Lehmann's bounds on two ¹A′ levels of BHeH⁶⁺ (isosceles triangle with apex angle 90°, R = 1 bohr)

Two electrons move in the continuum around fixed nuclei: B and H are each a distance R from He, at an angle of 90°, where R = 1. In atomic units Ĥ = h₁ + h₂ + 1/r₁₂, with h = −∇²/2 − 5/r_B − 2/r_He − 1/r_H. Energies omit the nuclear repulsion, 2/1 + 10/1 + 5/1.414 ≈ 15.536. The point group is Cs, with B at (0.40, 0, 0), He at (−0.55, −0.32, 0) and H at (−0.87, 0.63, 0). In the sector ¹A′ (totally symmetric), the levels are E₀ ≤ E₁ ≤ …, with each multiplet counted once. Enclose the lowest few together.

Energy bounds are rounded outwards (lower ones and ρ down, upper ones up), and certified gaps are rounded up. The height above E₀ and its percentage come from the printed bounds.

The states of h below −1.48 are counted by the eigenvalues above 1 of its Birman–Schwinger kernel. Expanding that in 1950 Sturmians, with a bound on the rest, shows that eigenvalue number 31 is at most 0.976, so there are only 30: 20×a′ + 10×a″. Gaussian orbitals |i⟩ approximate those, and 5×a′ + 2×a″ more allow for correlation. Bounds on their residuals prove h ≥ Σ eᵢ|i⟩⟨i| − 1.48(1 − P), where P projects on all 37. These are the main ones used below, with their radius about the centre of charge, their mean inverse distance from each kind of centre (which shows where they sit) and their e:

orbital | √⟨r²⟩ | ⟨1/r_B⟩ | ⟨1/r_He⟩ | ⟨1/r_H⟩ | e
1a′ | 0.513 | 4.98 | 1.02 | 0.72 | −15.243
2a′ | 0.801 | 1.28 | 2.31 | 1.07 | −7.669
3a′ | 0.993 | 1.27 | 1.00 | 0.99 | −5.717
4a′ | 1.3 | 1.34 | 0.68 | 0.55 | −4.914
5a′ | 1.3 | 1.05 | 1.07 | 1.06 | −4.040
6a′ | 1.3 | 0.94 | 1.07 | 1.10 | −3.914
7a′ | 1.8 | 0.72 | 0.87 | 0.59 | −3.339

Without repulsion a configuration has its bare energy, the sum of its e. A state with an electron outside P is only known to lie above −15.243 − 1.48 = −16.723, a ceiling on every bound from these orbitals. Bazley's projection restores part of the repulsion: by Cauchy–Schwarz, 1/r₁₂ is at least the operator that is (Q r₁₂ Q)⁻¹ on a set Q of configurations and 0 elsewhere, so that replacement lowers every level.

Alone in Q, a configuration is lifted by 1/⟨r₁₂⟩, which is less than its true ⟨1/r₁₂⟩, while the others stay at their bare energies. The lowest few are:

sector | configuration | bare | ⟨r₁₂⟩ | bare + 1/⟨r₁₂⟩ | ⟨1/r₁₂⟩
¹A′ | (1a′)² | −15.243 − 15.243 = −30.486 | 0.4404 | −28.22 | 3.11
¹A′ | 1a′ 2a′ | −15.243 − 7.669 = −22.912 | 1.004 | −21.92 | 1.30
¹A′ | 1a′ 3a′ | −15.243 − 5.717 = −20.960 | 0.9881 | −19.95 | 1.32
¹A′ | 1a′ 4a′ | −15.243 − 4.914 = −20.157 | 1.079 | −19.23 | 1.30
¹A′ | 1a′ 5a′ | −15.243 − 4.040 = −19.283 | 1.398 | −18.57 | 1.05
¹A′ | 1a′ 6a′ | −15.243 − 3.914 = −19.157 | 1.363 | −18.42 | 0.953
¹A′ | 1a′ 7a′ | −15.243 − 3.339 = −18.582 | 1.772 | −18.02 | 0.711

That projection supplies a ρ ≤ Eₙ. Take the lowest n Ritz functions ψ of K correlated Gaussians, with upper bounds λ and residuals r = (Ĥ − λ)ψ. If their matrix of (Ĥ − x)(Ĥ − ρ) has k negative eigenvalues, then at least k levels lie between x and ρ, so Eₙ₋ₖ > x. That is Lehmann's bound. Even with half its kinetic energy, h is certified to stay above −30. So with T the electrons' kinetic energy and any s > 0, Ĥ + c ≥ (T + s)/2 for c = 60 + s/2. Dividing the product by Ĥ + c gives a weighted bound, in which (ρ + c)μ takes the place of ‖r‖² when x is near λ, for a certified μ ≥ 2⟨r|(T + s)⁻¹|r⟩. For comparison, "one by one" estimates the gap from applying that to single functions from the top down, each taking as its ρ the better of the result for the level above and Bazley's bound on it.

¹A′ has 25·26/2 (a′⊗a′) + 12·13/2 (a″⊗a″) = 403 configurations. With Q made from the lowest orbitals:

orbitals | size of Q | E₀ ≥ | E₁ ≥ | E₂ ≥
1 | 1 | −28.216 | −22.912 | −20.960
2 | 3 | −28.178 | −21.885 | −20.960
3 | 6 | −28.175 | −21.883 | −20.157
4 | 7 | −28.172 | −21.882 | −20.157
6 | 16 | −28.113 | −21.837 | −19.942
9 | 31 | −28.105 | −21.825 | −19.922
13 | 55 | −28.102 | −21.823 | −19.889
30 | 265 | −28.077 | −21.807 | −19.875
33 | 319 | −28.026 | −21.770 | −19.869
37 | 403 | −27.814 | −21.731 | −19.817

Take n = 2, ρ = −19.817, s = 20 and c = 70. In brackets is each Ritz value's gap to its weighted lower bound, with both rounded outwards:

K | λ₀ | λ₁ | seconds
8 | −27.395 (2.881) | −21.422 (7.462) | 0.2
16 | −27.487 (0.452) | −21.605 (2.237) | 0.3
32 | −27.513 (0.067) | −21.646 (0.585) | 0.6
64 | −27.517 (0.011) | −21.656 (0.070) | 2.0
128 | −27.51762 (0.00081) | −21.6572 (0.0076) | 7.1
256 | −27.51766 (0.00014) | −21.6573 (0.0012) | 25

At K = 256, the certified gaps compare with the estimates from the matrix's diagonal alone:

level | ‖r‖²/(ρ − λ) | unweighted gap | μ(ρ + c)/(ρ − λ) | weighted gap | one by one
E₀ | 4.91/7.70066 ≈ 0.64 | 0.65 | 1.97×10⁻⁵·50.183/7.70066 ≈ 0.00013 | 0.00014 | 0.00016
E₁ | 3.49/1.8403 ≈ 1.9 | 1.9 | 4.16×10⁻⁵·50.183/1.8403 ≈ 0.0011 | 0.0012 | 0.0011

level | leading configurations (uncertified) | best enclosure | height above E₀
E₀ | (1a′)² 98% | [−27.51780, −27.51766] | —
E₁ | 1a′ 2a′ 98% | [−21.6585, −21.6573] | [5.85916, 5.86050] (±0.011%)